A trapped particle with a non-parabolic dispersion

(a) A particle on the line has the energy K + x², with ħ = 1 and K = 9p⁴ + |p|³/2, where p is its momentum. Enclose its lowest level, written E₀.
(b) As in (a), with K = 9p⁴ + 2|p|³.
(c) As in (a), with K = 9p⁴ + 9|p|³.

Bounds are rounded outwards (lower ones down, upper ones up). Gaps and percentages come from the rounded numbers as printed.

(a) In momentum space the trap acts as the kinetic energy and K as the potential. Renaming p as x gives H = −d²/dx² + V. Here V = 9x⁴ + |x|³/2. The ground state has no node, so work among even states. By symmetry all formulas are written for x > 0.

For real W(x), integrating ‖ψ′ + Wψ‖² by parts gives H = A†A + U, with A = d/dx + W and U = V + W′ − W² (W(0) = 0 leaves no boundary term). As A†A ≥ 0, E₀ ≥ inf U, and a number lies under U if the difference can be written with no negative term.

With W = ax, U = 9x⁴ + x³/2 − a²x² + a, and inf U is largest near a = 2.14. For W = 2x,
  W′ = 2 and W² = 4x²
  U = 9x⁴ + x³/2 − 4x² + 2
  U − 25/16 = 9x⁴ + x³/2 − 4x² + 7/16 = (x − 1/2)²(9x² + 19x/2 + 3/16) + (49/16)(x − 5/14)² ≥ 0
so E₀ ≥ 25/16 > 1.56.

With W = bx² + ax, U = (9 − b²)x⁴ + (1/2 − 2ab)x³ − a²x² + 2bx + a, and inf U is largest near a = 2.02 and b = 1.07. For W = x² + 2x,
  W′ = 2x + 2 and W² = x⁴ + 4x³ + 4x²
  U = 8x⁴ − 7x³/2 − 4x² + 2x + 2
  U − 2 = 8x⁴ − 7x³/2 − 4x² + 2x = 8x²(x − 1/2)² + (9/2)x(x − 2/3)² ≥ 0
so E₀ ≥ 2.

Upper bound. The mean energy of any trial state is at least E₀. The state ψ = e^(−a²x²/2) has ⟨xⁿ⁺²⟩/⟨xⁿ⟩ = (n + 1)/(2a²) and ⟨x⟩ = 1/(√π·a), and kinetic energy a²/2. So ⟨H⟩ = a²/2 + 27/(4a⁴) + 1/(2√π·a³), which has a minimum near a = 1.75, and a = 5/3 gives E₀ ≤ 25/18 + 2187/2500 + 27/(250√π) < 2.33.

So 2.00 ≤ E₀ ≤ 2.33, a gap of 15% of the zero-point energy. Numerically (uncertified) E₀ ≈ 2.260. On the same scale the lower bounds 1.56 and 2.00 miss it by 31% and 12%, and the upper by 3.1%.

(b) Here V = 9x⁴ + 2|x|³.

With W = ax, U = 9x⁴ + 2x³ − a²x² + a, and inf U is largest near a = 2.30. For W = 2x,
  W′ = 2 and W² = 4x²
  U = 9x⁴ + 2x³ − 4x² + 2
  U − 17/10 = 9x⁴ + 2x³ − 4x² + 3/10 = (x − 2/5)²(9x² + 46x/5 + 15/8) + 9x²/200 + 7x/250 ≥ 0
so E₀ ≥ 17/10 = 1.7.

With W = bx² + ax, U = (9 − b²)x⁴ + (2 − 2ab)x³ − a²x² + 2bx + a, and inf U is largest near a = 2.19 and b = 1.11. For W = 7x²/6 + 13x/6,
  W′ = 7x/3 + 13/6 and W² = 49x⁴/36 + 91x³/18 + 169x²/36
  U = 275x⁴/36 − 55x³/18 − 169x²/36 + 7x/3 + 13/6
  U − 13/6 = 275x⁴/36 − 55x³/18 − 169x²/36 + 7x/3 = x(x − 3/5)²(275x/36 + 871/144) + (1/16)x(x − 67/45)² + 7x/405 ≥ 0
so E₀ ≥ 13/6 > 2.166.

Upper bound. The state ψ = e^(−a²x²/2) has ⟨xⁿ⁺²⟩/⟨xⁿ⟩ = (n + 1)/(2a²) and ⟨x⟩ = 1/(√π·a), and kinetic energy a²/2. So ⟨H⟩ = a²/2 + 27/(4a⁴) + 2/(√π·a³), which has a minimum near a = 1.79, and a = 7/4 gives E₀ ≤ 49/32 + 1728/2401 + 128/(343√π) < 2.462.

So 2.166 ≤ E₀ ≤ 2.462, a gap of 12% of the zero-point energy. Numerically (uncertified) E₀ ≈ 2.4161. On the same scale the lower bounds 1.700 and 2.166 miss it by 30% and 10%, and the upper by 1.9%.

(c) Here V = 9x⁴ + 9|x|³.

With W = ax, U = 9x⁴ + 9x³ − a²x² + a, and inf U is largest near a = 2.94. For W = 3x,
  W′ = 3 and W² = 9x²
  U = 9x⁴ + 9x³ − 9x² + 3
  U − 7/3 = 9x⁴ + 9x³ − 9x² + 2/3 = x(x − 2/5)²(9x + 81/5) + (63/25)(x − 18/35)² + 2/13125 ≥ 0
so E₀ ≥ 7/3 > 2.333.

With W = bx² + ax, U = (9 − b²)x⁴ + (9 − 2ab)x³ − a²x² + 2bx + a, and inf U is largest near a = 2.80 and b = 1.33. For W = 7x²/5 + 14x/5,
  W′ = 14x/5 + 14/5 and W² = 49x⁴/25 + 196x³/25 + 196x²/25
  U = 176x⁴/25 + 29x³/25 − 196x²/25 + 14x/5 + 14/5
  U − 14/5 = 176x⁴/25 + 29x³/25 − 196x²/25 + 14x/5 = x(x − 7/12)²(176x/25 + 6212/2175) + (189/29)x(x − 143/270)² ≥ 0
so E₀ ≥ 14/5 = 2.8.

Upper bound. The state ψ = e^(−a²x²/2) has ⟨xⁿ⁺²⟩/⟨xⁿ⟩ = (n + 1)/(2a²) and ⟨x⟩ = 1/(√π·a), and kinetic energy a²/2. So ⟨H⟩ = a²/2 + 27/(4a⁴) + 9/(√π·a³), which has a minimum near a = 1.96, and a = 2 gives E₀ ≤ 2 + 27/64 + 9/(8√π) = 155/64 + 9/(8√π) < 3.057.

So 2.800 ≤ E₀ ≤ 3.057, a gap of 8.5% of the zero-point energy. Numerically (uncertified) E₀ ≈ 3.0188. On the same scale the lower bounds 2.333 and 2.800 miss it by 23% and 7.2%, and the upper by 1.3%.